Two-electron density-matrix bounds for the cyanate ion (NCO⁻), (8e, 8o)

The model geometry is linear, with these bond lengths in Å: C–O 1.22; C–N 1.19. H is the Coulomb Hamiltonian of 8 electrons in the 8 natural orbitals of a ¹A₁ CASSCF/cc-pVDZ solution, with 7 inner orbitals (5 a₁, 1 b₁, 1 b₂) kept full. This finite model is defined by its integrals in double precision, and its lower bounds say nothing about the continuum.

Orbitals (C2v labels; main atomic weights):
1 (a₁): σ(C–O); O 2p 57%, C 2s 26%
2 (a₁): σ(C–N); N 2p 53%, C 2p 26%
3 (b₁), 4 (b₂): π(C–N); N 2p 65%, C 2p 31%
5 (b₁), 6 (b₂): π*(C–O, C–N); C 2p 51%, N 2p 35%
7 (a₁): σ*(C–O, C–N); C 2s 53%, N 2p 21%
8 (a₁): σ*(C–O, C–N); C 2p 43%, O 2p 18%, O 2s 12%, non-valence 12%

The determinant Φ with occupations |22220000⟩ lies at −167.2042 hartree. E is H's lowest singlet eigenvalue, in millihartree (mEh) from there, and −E will be called the correlation energy. How closely does each positivity condition bound E, and what does it forbid?

Energy bounds are rounded outwards (lower ones down, upper ones up). The gaps and percentages that follow come from the printed numbers, and are rounded down where marked ≥.

⟨H⟩ is linear in the one- and two-electron density matrices (the moments), so its minimum under conditions that every state obeys is a lower bound, here certified in interval arithmetic. The minimizing moments are called the optimum. With annihilators a, occupations n = a†a and their total N, ⟨B†B⟩ ≥ 0 for any linear combination B of monomials aa (D), a†a† (Q) or a†a (G). For aaa (T1) or a†aa (T2), the three-electron terms cancel in ⟨B†B + BB†⟩ ≥ 0. The moments are spin-invariant, and obey the sum rules ⟨X(N − 8)⟩ = ⟨XS_z⟩ = 0 for X = 1 or a†a. So the 8 electrons form 10 singlet and 18 triplet pairs, as do the 8 holes. The 352 distinct moments fill blocks of these sizes.
operators | A₁ | A₂ | B₁ | B₂
D, Q, spin 0 | 16 | 4 | 8 | 8
D, Q, spin 1 | 8 | 4 | 8 | 8
G, spin 0 | 24 | 8 | 16 | 16
G, spin 1 | 24 | 8 | 16 | 16
T1, spin 1/2 | 52 | 32 | 42 | 42
T1, spin 3/2 | 12 | 16 | 14 | 14
T2, spin 1/2 | 160 | 96 | 128 | 128
T2, spin 3/2 | 64 | 48 | 56 | 56

H couples Φ by V = 233 mEh to a function with occupations |22111100⟩ that lies Δ = 1330 above it, so those two alone reach about Δ/2 − √(V² + Δ²/4) = −40. Full CI (492 ¹A₁ functions) gives a state Ψ with the leading weights |22220000⟩ 0.939, |22111100⟩ 0.015, |22022000⟩ 0.010, |22200200⟩ 0.010, |21121010⟩ 0.0058, |21210110⟩ 0.0058 and occupations 1.988, 1.979, 1.954, 1.954, 0.046, 0.046, 0.024, 0.009. Ψ proves E ≤ −126.288 and is numerically exact, so a lower bound's gap to that is its own slack. Among cheaper upper bounds, CISD (51 functions) gives −118.7, CISDT (159 functions) gives −119.1 and CISDTQ (333 functions) gives −126.115.

In the ladder, Pauli caps each spin orbital at one electron. An eigenvalue is the least value of a condition's mean square over B with coefficients of norm 1, and the last column has those below −10⁻⁵ of the next two conditions, at each optimum.
conditions | E ≥ | gap | gap over −E | seconds | eigenvalues
D | −5896 | 5769.712 | 4569% | 0.04 | Q −3.0, G −12
D+Pauli | −2995 | 2868.712 | 2272% | 0.04 | Q −1.0, G −4.1
DQ | −707 | 580.712 | 460% | 0.05 | G −1.2, T1 −0.25
DG | −140.58 | 14.292 | 11% | 0.08 | Q −0.036, T1 −0.035
DQG | −135.52 | 9.232 | 7.3% | 0.1 | T1 −0.0050, T2 −0.0065
DQG+T1 | −130.31 | 4.022 | 3.2% | 0.3 | T2 −0.0015
DQG+T2 | −126.883 | 0.595 | 0.47% | 1.5 | –
DQG+T1+T2 | −126.883 | 0.595 | 0.47% | 1.7 | –

D alone lets orbital 1 [σ(C–O)] hold 3.86 electrons, and Pauli closes 50% of the D gap.

The D+Pauli optimum violates Q, for example on orbital 1 [σ(C–O)]. For B = a†₁↑a†₁↓, B†B = (1−n₁↑)(1−n₁↓) = 1 − n₁↑ − n₁↓ + n₁↑n₁↓ has the mean 0.005 in Ψ, but −0.845 in that optimum. In all, Q closes 80% of the D+Pauli gap. Imposing this inequality alone gives E ≥ −2723, or 12% of the gain from Q.

The DQ optimum violates G, for example on orbitals 3, 4 [π(C–N)] and 5, 6 [π*(C–O, C–N)]. Take B₁ = a†₆↑a₄↑, B₂ = a†₆↓a₄↓ and B₃ = a†₃↑a₅↑.
rounded mean of | Ψ | DQ
B₁†B₁ = n₄↑(1−n₆↑) = n₄↑ − n₄↑n₆↑ | 0.975 | 0.888
B₂†B₂ = n₄↓(1−n₆↓) = n₄↓ − n₄↓n₆↓ | 0.975 | 0.888
B₃†B₃ = (1−n₃↑)n₅↑ = n₅↑ − n₃↑n₅↑ | 0.022 | 0.112
B₁†B₂ = a†₄↑a₆↑a†₆↓a₄↓ = −a†₄↑a†₆↓a₆↑a₄↓ | 0.009 | 0.002
B₁†B₃ = a†₄↑a₆↑a†₃↑a₅↑ = a†₃↑a†₄↑a₆↑a₅↑ | 0.048 | 0.374
B₂†B₃ = a†₄↓a₆↓a†₃↑a₅↑ = a†₃↑a†₄↓a₆↓a₅↑ | 0.070 | 0.344
For B = B₁ + B₂ − 2B₃, the last column gives ⟨B†B⟩ = 0.888 + 0.888 + 4×0.112 + 2×0.002 − 4×0.374 − 4×0.344 = −0.644, against 1.584 in Ψ. In all, G closes 98% of the DQ gap. Imposing this 3×3 block alone gives E ≥ −671, or 6.3% of the gain from G. All of G on these 4 orbitals gives E ≥ −552, or 27% of that gain.

The DG optimum violates Q, for example on orbitals 3 [π(C–N)] and 5 [π*(C–O, C–N)]. Take B₁ = a†₅↑a†₅↓ and B₂ = a†₃↑a†₃↓.
rounded mean of | Ψ | DG
B₁†B₁ = (1−n₅↑)(1−n₅↓) = 1 − n₅↑ − n₅↓ + n₅↑n₅↓ | 0.966 | 0.966
B₂†B₂ = (1−n₃↑)(1−n₃↓) = 1 − n₃↑ − n₃↓ + n₃↑n₃↓ | 0.012 | 0.009
B₁†B₂ = a₅↓a₅↑a†₃↑a†₃↓ = a†₃↑a†₃↓a₅↓a₅↑ | −0.104 | −0.118
In the last column the cross term's size exceeds the Cauchy–Schwarz limit √(0.966×0.009) = 0.093. For B = B₁ + 6B₂, ⟨B†B⟩ = 0.966 + 36×0.009 − 12×0.118 = −0.126, against 0.150 in Ψ. In all, Q closes 35% of the DG gap. Imposing this 2×2 block alone gives E ≥ −140.40, or 3.6% of the gain from Q. All of Q on these 2 orbitals gives E ≥ −140.40, or 3.6% of that gain.

The DQG optimum violates T1, for example on orbitals 1 [σ(C–O)], 5 [π*(C–O, C–N)] and 7, 8 [σ*(C–O, C–N)]. Take B₁ = a₇↑a₅↓a₁↑ and B₂ = a₈↑a₅↓a₁↑ (braces are anticommutators).
rounded mean of | Ψ | DQG
{B₁†, B₁} = n₁↑n₅↓n₇↑ + (1−n₁↑)(1−n₅↓)(1−n₇↑) = 1 − n₁↑ − n₅↓ − n₇↑ + n₁↑n₅↓ + n₁↑n₇↑ + n₅↓n₇↑ | 0.0062 | 0.0048
{B₂†, B₂} = n₁↑n₅↓n₈↑ + (1−n₁↑)(1−n₅↓)(1−n₈↑) | 0.0030 | −0.0003
{B₁†, B₂} = [n₁↑n₅↓ − (1−n₁↑)(1−n₅↓)]a†₇↑a₈↑ = −(1 − n₁↑ − n₅↓)a†₇↑a₈↑ | −0.0032 | −0.0024
The last column's −0.0003 for B₂ is already impossible, and the cross term makes it worse. For B = B₁ + 2B₂, ⟨B†B + BB†⟩ = 0.0048 − 4×0.0003 − 4×0.0024 = −0.0060, against 0.0054 in Ψ. In all, T1 closes 56% of the DQG gap. Imposing this 2×2 block alone gives E ≥ −135.47, or 1.0% of the gain from T1. All of T1 on these 4 orbitals gives E ≥ −135.34, or 3.5% of that gain.

The DQG optimum violates T2, for example on orbitals 1 [σ(C–O)], 3 [π(C–N)] and 7, 8 [σ*(C–O, C–N)]. Take B₁ = a†₃↓a₇↑a₁↑ and B₂ = a†₃↓a₈↑a₁↑.
rounded mean of | Ψ | DQG
{B₁†, B₁} = n₁↑(1−n₃↓)n₇↑ + (1−n₁↑)n₃↓(1−n₇↑) = n₃↓ − n₁↑n₃↓ + n₁↑n₇↑ − n₃↓n₇↑ | 0.0060 | 0.0048
{B₂†, B₂} = n₁↑(1−n₃↓)n₈↑ + (1−n₁↑)n₃↓(1−n₈↑) | 0.0029 | 0.0001
{B₁†, B₂} = [n₁↑(1−n₃↓) − (1−n₁↑)n₃↓]a†₇↑a₈↑ = (n₁↑ − n₃↓)a†₇↑a₈↑ | −0.0032 | −0.0029
In the last column the cross term's size exceeds the Cauchy–Schwarz limit √(0.0048×0.0001) = 0.0007. For B = B₁ + 2B₂, ⟨B†B + BB†⟩ = 0.0048 + 4×0.0001 − 4×0.0029 = −0.0064, against 0.0048 in Ψ. In all, T2 closes 94% of the DQG gap. Imposing this 2×2 block alone gives E ≥ −135.47, or 0.6% of the gain from T2. All of T2 on these 4 orbitals gives E ≥ −135.21, or 3.6% of that gain.

T2 closes 85% of the DQG+T1 gap. Its eigenvalue −0.0015 at that optimum belongs to B = 0.57 n₆↑a₄↑ − 0.35 a†₅↑a₆↑a₃↑ + 0.29 n₆↓a₄↑ + 0.28 a†₆↓a₆↑a₄↓ + 0.19 n₅↑a₄↑ + …

The optima's moments, here and above, are uncertified. In this selection, n with no arrow counts both spins, and S is an orbital's spin.
rounded mean of | Ψ | DQG+T1+T2 | DQG+T1 | DQG | DQ
n₁ | 1.988 | 1.988 | 1.987 | 1.985 | 1.952
n₂ | 1.979 | 1.979 | 1.978 | 1.976 | 1.775
n₃, n₄ | 1.954 | 1.953 | 1.950 | 1.949 | 1.776
n₅, n₆ | 0.046 | 0.047 | 0.050 | 0.052 | 0.224
n₇ | 0.024 | 0.024 | 0.026 | 0.027 | 0.216
n₈ | 0.009 | 0.009 | 0.009 | 0.011 | 0.057
a†₅↑a†₅↓a₃↓a₃↑ | −0.104 | −0.105 | −0.108 | −0.105 | −0.319
a†₇↑a†₇↓a₂↓a₂↑ | −0.045 | −0.046 | −0.048 | −0.041 | −0.275
a†₈↑a†₈↓a₁↓a₁↑ | −0.041 | −0.041 | −0.042 | −0.048 | −0.086
S₃·S₅ | −0.014 | −0.013 | −0.015 | −0.014 | −0.003
S₂·S₇ | −0.007 | −0.007 | −0.007 | −0.008 | 0.000

So −126.883 ≤ E ≤ −126.288. CISD provably holds at least 118.7/135.52 ≥ 87.5% of the correlation energy by DQG, and 118.7/126.883 ≥ 93.5% by DQG+T1+T2.